Rydberg blockade on a 21-site patch of the honeycomb lattice, at detuning Δ = 2

21 atoms sit on a triangular grid of spacing 1 (dots are empty):
   .   .   .   1   .   .
 .   .   .   2   .   3   .
   4   5   .   6   7   .
 8   .   9  10   .  11  12
  13  14   .  15  16   .
 .   .  17  18   .  19  20
   .   .   .  21   .   .
A radius of 2.3 blockades 79 pairs. No such pair may be doubly excited. In units of half the Rabi frequency, H = −Σ σˣᵢ − Δk on the allowed configurations, where k counts excited atoms and Δ = 2. Bound the lowest energy E₀.

Bounds, including those on Hψ/ψ, ⟨k⟩ and the cliques' levels, are rounded outwards (lower ones down, upper ones up). Widths come from the printed bounds.

Keeping the blockade only inside the cliques {1,2,3,6,7}, {4,5,8,9,13,14}, {10,15,17,18}, {11,12,16,19,20}, {21} enlarges the space, which can only lower the energy. Each clique is then a superatom whose drive grows as √size, with lowest level −(2 + √(4 + 4×6))/2 > −3.646, −(2 + √(4 + 4×5))/2 > −3.45, −(2 + √(4 + 4×4))/2 > −3.237 and −(2 + √(4 + 4×1))/2 > −2.415, so E₀ ≥ −3.646 − 2×3.45 − 3.237 − 2.415 = −16.198.

Off-diagonal elements are ≤ 0, so E₀ ≥ min Hψ/ψ for any ψ > 0 (Barta). The N(k) configurations with k excitations leave at most F(k) atoms free to be excited. Take ψ = 0.78ᵏ. Then Hψ/ψ (last column) is lowest for an excited set that leaves the most free:
k | N | such a set | its free atoms | F | −k/0.78 − 2k − 0.78F ≥
0 | 1 | {} | {1…21} | 21 | −16.38
1 | 21 | {1} | {4,5,8…21} | 16 | −15.77
2 | 131 | {20,21} | {1…10,13,14} | 12 | −15.93
3 | 283 | {1,12,21} | {4,5,8,9,10,13,14} | 7 | −15.31
4 | 179 | {1,10,12,21} | {4,8,13} | 3 | −15.47
5 | 9 | {1,4,10,12,21} | {} | 0 | −16.42
So this ψ gives E₀ ≥ −16.42. From above, ψ = 0.85ᵏ weights the rows by N×0.7225ᵏ ≈ 1, 15.2, 68.4, 107, 48.8, 1.77. The unrounded weights give ⟨k⟩ ≥ 2.795, so E₀ ≤ −(2 + 2/0.85)⟨k⟩ ≤ −12.16.

Now let ψ be any function of k. Barta gives E₀ ≥ −15.63 if every ratio r(k) = ψ(k+1)/ψ(k) has F(k)r(k) ≤ 15.63 − 2k − k/r(k−1). Rounding each down:
  r(0) = 15.63/21 → 0.7442
  r(1) = (15.63 − 2 − 1/0.7442)/16 → 0.7678
  r(2) = (15.63 − 4 − 2/0.7678)/12 → 0.752
  r(3) = (15.63 − 6 − 3/0.752)/7 → 0.8058
  r(4) = (15.63 − 8 − 4/0.8058)/3 → 0.8886
and finally 15.63 − 10 − 5/0.8886 ≈ 0.0032 ≥ 0. This is a tridiagonal eigenproblem with squared off-diagonals (k+1)F(k) = 21, 32, 36, 28, 15. Rayleigh's upper bound replaces F(k) by its mean (k+1)N(k+1)/N(k), giving 21, 2²×131/21 ≈ 25.0, 3²×283/131 ≈ 19.4, 4²×179/283 ≈ 10.1, 5²×9/179 ≈ 1.26.

Barta's and Rayleigh's bounds, each optimized separately, with parameters counted after symmetry and widths relative to the 3.2964 that driving provably gains below −10:
  ψ(k), from the two tridiagonal eigenvalues (5 parameters): [−15.6292, −12.2997], 101%
  a factor per excited atom (20 parameters): [−14.8066, −13.2460], 47%
  × a function of k (24 parameters): [−14.0522, −13.2568], 24%
  × a factor per free atom (41 parameters, 0.2 s): [−13.4834, −13.2911], 5.8%
  × pair factors at distance 2 in the blockade graph (108 parameters, 1 s): [−13.3895, −13.2933], 2.9%
  eigenvector (all 624 configurations): [−13.2965, −13.2964]

Eigenvectors also give E₀ ≥ −12.3927 at Δ = 1.75 and −14.2658 at 2.25. By concavity in Δ, the ground state's ⟨k⟩ lies between 4(13.2964 − 12.3927) = 3.6148 and 4(14.2658 − 13.2964) = 3.8776.